Interstitial ordering on the simple cubic lattice, with a hard core, V₄, V₅ and V₆

The infinite simple cubic lattice consists of the integer points (x, y, z), with metric R² = x² + y² + z². Each site has an occupation n = 0 or 1, and H = Σ V nᵢnⱼ, counting each pair once, with couplings labelled by symmetry class. No two particles may form a pair of class 1, 2 or 3. The particles model guest atoms in the tetrahedral holes of an fcc metal, ignoring any lower symmetry of the host.

class | R² | example | pairs per site
1 | 1 | (0,0,0) to (1,0,0) | 3
2 | 2 | (0,0,0) to (1,1,0) | 6
3 | 3 | (0,0,0) to (1,1,1) | 4
4 | 4 | (0,0,0) to (2,0,0) | 3
5 | 5 | (0,0,0) to (2,1,0) | 12
6 | 6 | (0,0,0) to (2,1,1) | 12

Bound the least energy per site E₀ at each filling θ from 0 to close packing, for (V₄, V₅, V₆) = (10, 2, −7), (20, 9, −14), (6, 4, 1) and (5, 3, 4).

With spatial averages θ = ⟨n⟩ and P = ⟨nᵢnⱼ⟩, the energy per site is E = 3V₄P₄ + 12V₅P₅ + 12V₆P₆. An inequality that holds in every state of a small cluster can be averaged over all the cluster's symmetry images. That makes it a linear constraint on these moments in any configuration, periodic or not. Below, a, b, c, … are the values on a cluster's sites, in order, and brackets give the classes of their pairs. Coexisting domains of two structures attain the chord between their points (θ, E). Kanamori's method proves a chord to be E₀ by writing E minus the chord as a sum of nonnegative terms.

For (10, 2, −7), E = 30P₄ + 24P₅ − 84P₆. A search of periodic cells suggests these structures, with moments (θ, P₄, P₅, P₆):
I: the empty lattice; (0, 0, 0, 0); E = 0
II: particles only where 3x + 5y − z ≡ 0 mod 12 (12-site cell); (1/12, 0, 0, 1/36); E = −7/3
III: particles only where 4x − y − 2z ≡ 0 mod 9 (9-site cell); (1/9, 0, 1/36, 1/36); E = −5/3
IV: particles only at (0,0,0), with periods (2,0,0), (0,2,0), (1,1,2) (8-site cell); (1/8, 1/12, 0, 1/24); E = −1

On the 16-site cluster a (0,0,−1), b (1,0,−1), c (0,1,−1), d (1,1,−1), e (0,−1,0), f (1,−1,0), g (−1,0,0), k (2,0,0), l (−1,1,0), m (2,1,0), o (0,2,0), p (1,2,0), r (0,0,1), s (1,0,1), t (0,1,1), u (1,1,1), add these lines, whose means follow the arrows:
  a + b + c + d + r + s + t + u → 8θ
  −(as + at + br + bu + cr + cu + ds + dt) → −8P₅
  −(am + ap + bl + bo + cf + ck + de + dg + eu + ft + gu + kt + ls + mr + os + pr) − 2(au + bt + cs + dr) → −24P₆
Over 171 allowed states the least sum is 0, so L₁ = θ − P₅ − 3P₆ ≥ 0.
Chord I–II is exact, as E + 28θ = 28L₁ + 30P₄ + 52P₅ ≥ 0.
On the 20-site cluster a (0,0,−1), b (1,0,−1), c (0,1,−1), d (1,1,−1), e (0,−1,0), f (1,−1,0), g (−1,0,0), k (0,0,0), l (1,0,0), m (2,0,0), o (−1,1,0), p (0,1,0), r (1,1,0), s (2,1,0), t (0,2,0), u (1,2,0), v (0,0,1), w (1,0,1), β (0,1,1), γ (1,1,1), add:
  −(e + f + g + m + o + s + t + u) − 2(k + l + p + r) → −16θ
  av + bw + cβ + dγ + ep + fr + gl + km + kt + lu + or + ps → 12P₄
  em + eo + er + fg + fp + fs + gr + gt + ks + ku + lo + lt + mp + mu + ou + st → 16P₅
  −(as + au + bo + bt + cf + cm + de + dg + eγ + fβ + gγ + mβ + ow + sv + tw + uv) − 2(aγ + bβ + cw + dv) → −24P₆
Over 203 allowed states the least sum is −2, so L₂ = 1 − 8θ + 6P₄ + 8P₅ − 12P₆ ≥ 0.
Chord II–III is exact, as E − (24θ − 13/3) = (32/3)L₁ + (13/3)L₂ + 4P₄ ≥ 0.
On a (0,0,0), b (1,0,0), c (2,0,0), d (0,1,0), e (1,1,0), f (2,1,0), g (0,0,1), k (1,0,1), l (2,0,1), m (0,1,1), o (1,1,1), p (2,1,1) [50 pairs excluded; ac, df, gl, mp in class 4; af, al, cd, cg, dp, fm, gp, lm in 5; ap, cm, dl, fg in 6], the integer N = a+b+c+d+e+f+g+k+l+m+o+p has ⟨N⟩ = 12θ and ⟨N²⟩ = 12θ + 8P₄ + 16P₅ + 8P₆, so (N−1)(N−2) ≥ 0 gives L₃ = 1 − 12θ + 4P₄ + 8P₅ + 4P₆ ≥ 0.
Chord III–IV is exact, as E − (48θ − 7) = 32L₁ + L₂ + 6L₃ ≥ 0.
On a (0,0,0), b (2,0,0), c (0,1,0), d (0,0,1), e (0,1,1) [ac, ad, ae, cd, ce, de excluded; ab in 4; bc, bd in 5; be in 6], N = a−b+c+d+e has ⟨N⟩ = 3θ and ⟨N²⟩ = 5θ − 2P₄ − 4P₅ − 2P₆, so N(N−1) ≥ 0 gives L₄ = θ − P₄ − 2P₅ − P₆ ≥ 0.
Also 1/8 − θ = (1/8)L₃ + (1/2)L₄, so IV is close-packed.

So at chemical potential μ the ground state has θ = 1/12 for −28 < μ < 24 and θ = 1/9 for 24 < μ < 48. A linear program at fixed θ also bounds E₀, starting from the range that the one-site moment leaves each term alone (Fréchet's inequalities). The table gives its bound at the θ of II, III and IV as larger clusters are admitted, and the worst gap there, relative to |E| = 7/3 of II.

θ | 1/12 | 1/9 | 1/8 | gap
each term alone (Fréchet) | −7 | −28/3 | −21/2 | 407%
plus L on ≤ 5 sites | −7 | −28/3 | −21/2 | 407%
plus L on ≤ 12 sites | −7 | −28/3 | −21/2 | 407%
plus L on ≤ 16 sites | −7/3 | −31/18 | −1 | 2.4%
plus L on ≤ 20 sites | −7/3 | −5/3 | −1 | 0

For (20, 9, −14), E = 60P₄ + 108P₅ − 168P₆. The candidates are:
I: θ = 0, E = 0
II: θ = 1/12, E = −14/3
IV: θ = 1/8, E = −2

Chord I–II is exact, as E + 56θ = 56L₁ + 60P₄ + 164P₅ ≥ 0.
Chord II–IV is exact, as E − (64θ − 10) = 16L₁ + 10L₂ + 44P₅ ≥ 0.
So θ = 1/12 for −56 < μ < 64. At θ = 1/12 the linear program's bound, with Fréchet's inequalities always kept, drops from −14/3 to −50/9 without L₁. No other single L matters there.

For (6, 4, 1), E = 18P₄ + 48P₅ + 12P₆. The candidates are:
I: θ = 0, E = 0
V: particles only at (0,0,0), with periods (2,2,0), (2,0,2), (0,2,2) (16-site cell); (1/16, 0, 0, 0); E = 0
II: θ = 1/12, E = 1/3
IV: θ = 1/8, E = 2

Chord I–V is exact, as E = 18P₄ + 48P₅ + 12P₆ ≥ 0.
On the sites of L₂, add:
  −(e + f + g + m + o + s + t + u) − 2(a + b + c + d + k + l + p + r + v + w + β + γ) → −32θ
  2(av + bw + cβ + dγ) + ep + fr + gl + km + kt + lu + or + ps → 16P₄
  2(aw + aβ + bv + bγ + cv + cγ + dw + dβ) + am + at + bg + bu + ce + cs + df + do + em + eo + er + eβ + fg + fp + fs + fγ + gr + gt + gw + ks + ku + lo + lt + mp + mu + mv + ou + oγ + st + sβ + tv + uw → 48P₅
  2(aγ + bβ + cw + dv) + as + au + bo + bt + cf + cm + de + dg + eγ + fβ + gγ + mβ + ow + sv + tw + uv → 24P₆
Over 203 allowed states the least sum is −2, so L₅ = 1 − 16θ + 8P₄ + 24P₅ + 12P₆ ≥ 0.
Chord V–II is exact, as E − (16θ − 1) = L₅ + 10P₄ + 24P₅ ≥ 0.
On the sites of L₂, add:
  −3(e + f + g + m + o + s + t + u) − 4(a + b + c + d + v + w + β + γ) − 6(k + l + p + r) → −80θ
  3(av + bw + cβ + dγ + ep + fr + gl + km + kt + lu + or + ps) → 36P₄
  3(em + eo + er + fg + fp + fs + gr + gt + ks + ku + lo + lt + mp + mu + ou + st) + 2(am + at + aw + aβ + bg + bu + bv + bγ + ce + cs + cv + cγ + df + do + dw + dβ + eβ + fγ + gw + mv + oγ + sβ + tv + uw) → 96P₅
  2(aγ + bβ + cw + dv) + as + au + bo + bt + cf + cm + de + dg + eγ + fβ + gγ + mβ + ow + sv + tw + uv → 24P₆
Over 203 allowed states the least sum is −6, so L₆ = 3 − 40θ + 18P₄ + 48P₅ + 12P₆ ≥ 0.
Chord II–IV is exact, as E − (40θ − 3) = L₆ ≥ 0.
So θ = 1/16 for 0 < μ < 16 and θ = 1/12 for 16 < μ < 40.

For (5, 3, 4), E = 15P₄ + 36P₅ + 48P₆. The candidates are:
I: θ = 0, E = 0
V: θ = 1/16, E = 0
VI: particles only at (0,0,0), with periods (1,0,2), (−1,2,0), (2,2,0) (12-site cell); (1/12, 0, 1/72, 0); E = 1/2
VII: particles only at (0,0,0), with periods (2,0,0), (0,2,0), (0,0,2) (8-site cell); (1/8, 1/8, 0, 0); E = 15/8

Chord I–V is exact, as E = 15P₄ + 36P₅ + 48P₆ ≥ 0.
Chord V–VI is exact, as E − (24θ − 3/2) = (3/2)L₅ + 3P₄ + 30P₆ ≥ 0.
On a (0,0,0), b (1,0,0), c (2,0,0), d (0,1,0), e (1,1,0), f (2,1,0), g (1,2,0), k (0,0,1), l (1,0,1), m (2,0,1), o (0,1,1), p (1,1,1), r (2,1,1), s (1,2,1) [63 pairs excluded; ac, bg, df, km, ls, or in 4; af, ag, am, bs, cd, cg, ck, dr, fo, gl, kr, ks, mo, ms in 5; ar, as, co, cs, dm, fk, gk, gm in 6], N = a+b+c+d+e+f+g+k+l+m+o+p+r+s has ⟨N⟩ = 14θ and ⟨N²⟩ = 14θ + 12P₄ + 28P₅ + 16P₆, so (N−1)(N−2) ≥ 0 gives L₇ = 1 − 14θ + 6P₄ + 14P₅ + 8P₆ ≥ 0.
On a (0,0,−1), b (1,0,−1), c (0,1,−1), d (1,1,−1), e (0,0,0), f (1,0,0), g (2,0,0), k (0,1,0), l (1,1,0), m (2,1,0), o (1,2,0), p (0,0,1), r (1,0,1), s (0,1,1), t (1,1,1) [70 pairs excluded; ap, br, cs, dt, eg, fo, km in 4; ag, ar, as, bo, bp, bt, cm, cp, ct, dr, ds, em, eo, gk, go, gp, ms, or in 5; am, ao, at, bs, cg, cr, dp, gs, mp, op in 6], N = a+b+c+d+e+f+g+k+l+m+o+p+r+s+t has ⟨N⟩ = 15θ and ⟨N²⟩ = 15θ + 14P₄ + 36P₅ + 20P₆, so (N−1)(N−2) ≥ 0 gives L₈ = 1 − 15θ + 7P₄ + 18P₅ + 10P₆ ≥ 0.
On a cluster of 22 sites, optimized weights (not listed), checked on all 359 allowed states, give L₉ = 25 − 358θ + 166P₄ + 374P₅ + 248P₆ ≥ 0.
Chord VI–VII is not proved: E − (33θ − 57/25) = (69/100)L₇ + (21/25)L₈ + (3/100)L₉ + (666/25)P₆ ≥ 0 falls 3/100 short, at moments (1/10, 1/50, 1/50, 0) for which no structure was found.
So θ = 1/16 for 0 < μ < 24. This leaves out the structures next to an unproved chord.

The searches whose results were kept took 1 s, with candidate clusters and inequalities already listed.